A Delsarte–Yudin test of the axes through an extended cyclic code of length 14 and dimension 4 over GF(3) as a ground state of 1/r on ℝP²⁷

N = 81 undirected axes in ℝ²⁸ act as classical particles. Two at an angle θ have the distance r = sin θ. The energy E sums 1/r over all 3240 pairs, and E₀ is its minimum. The candidate is the axes through the sequences of length 13 over GF(3) that obey the linear recurrence with characteristic polynomial z⁴ + z³ + 1, each followed by its sum, with each symbol replaced by a vertex of an equilateral triangle centred at 0 and the whole vector normalized.

Bounds are rounded outwards (lower ones down, upper ones up). Unlike other decimals, differences from a bound (also as percentages) use its printed value.

Words that differ in w places have the inner product 1 − (3/28)w. The code is linear, and listing it gives each word's partners as 26 at w = 8, 26 at w = 9, 26 at w = 11, 2 at w = 14. For axes these inner products are squared.

With t = cos²θ, a pair has f(t) = 1/(1 − t)^(1/2). The zonal polynomials of ℝP²⁷ are P₁ = (28t − 1)/27, P₂ = (320t² − 60t + 1)/261, P₃ = (13056t³ − 5440t² + 480t − 5)/8091, … Decimals are calculated from unrounded values, and then rounded.
t | partners n | f | P₁ | P₂ | P₃
1/784 | 26 | 1.000638 | −1/28 | 17/4802 | −0.00054339
1/49 | 26 | 1.010363 | −1/63 | −73/208887 | 0.00032643
25/784 | 26 | 1.016336 | −1/252 | −941/417774 | 0.00064243
1/4 | 2 | 1.154701 | 2/9 | 2/87 | −7/2697
So E/N = ½ Σ n f = 40.51008. The candidate's structure factors S_k = 1 + Σ n P_k are S₁ = 0, S₂ = 1521/1421, S₃ = 1.0059, so it's a 1-design. Any configuration's S_k are sums of squares, and for h = Σ c_k P_k,
2E/N = 81c₀ − h(1) + Σ n (f − h) + Σ_(k≥1) c_k S_k.
A bound needs h ≤ f and c₁, c₂, … ≥ 0.

Interpolating f at its own 1/784, 1/784, 1/49, 1/49, 25/784, 25/784, 1/4, 1/4 gives Newton coefficients 1.000638, 0.5009582, 0.3823066, 0.3247012, 0.2928393, 0.2718459, 0.3253073, 0.396575, and h = 1.019412 + 0.5663274 P₁ + 0.4644027 P₂ + 0.4143029 P₃ + 0.3646432 P₄ + 0.2767105 P₅ + 0.1467907 P₆ + 0.03780618 P₇. It proves E₀/N ≥ 39.6409, and misses the candidate by (c₂S₂ + c₃S₃ + c₄S₄ + c₅S₅ + c₆S₆ + c₇S₇)/2 ≈ 0.869.

With S₁ = 0 the 80 partners have the mean t = 53/2240, so Jensen's inequality suggests a tangent nearby. At t = 1/42, f = 1.012122 and f′ = 0.5184038, so the tangent is h = 1.018293 + 0.4998894 P₁. The slack f − h = (t − 1/42)² f⁽²⁾(ξ)/2 is nonnegative, like every derivative of f. Hence E₀/N ≥ (81c₀ − h(1))/2 ≈ (81 × 1.018293 − 1.518182)/2, and
40.4817 ≤ E₀/N ≤ 40.5101.

These bounds differ by 0.0284, which is 11% of the 0.266 saved over random positions. Of the slack, 9.1% comes from t = 1/784, 0.2% from t = 1/49, 1.2% from t = 25/784 and 89.5% from t = 1/4. The candidate is not a ground state: numerical descent reaches a verified E/N ≤ 40.4830, which is below the candidate's E/N by 0.0271, or 95% of the gap. So 40.4817 ≤ E₀/N ≤ 40.4830.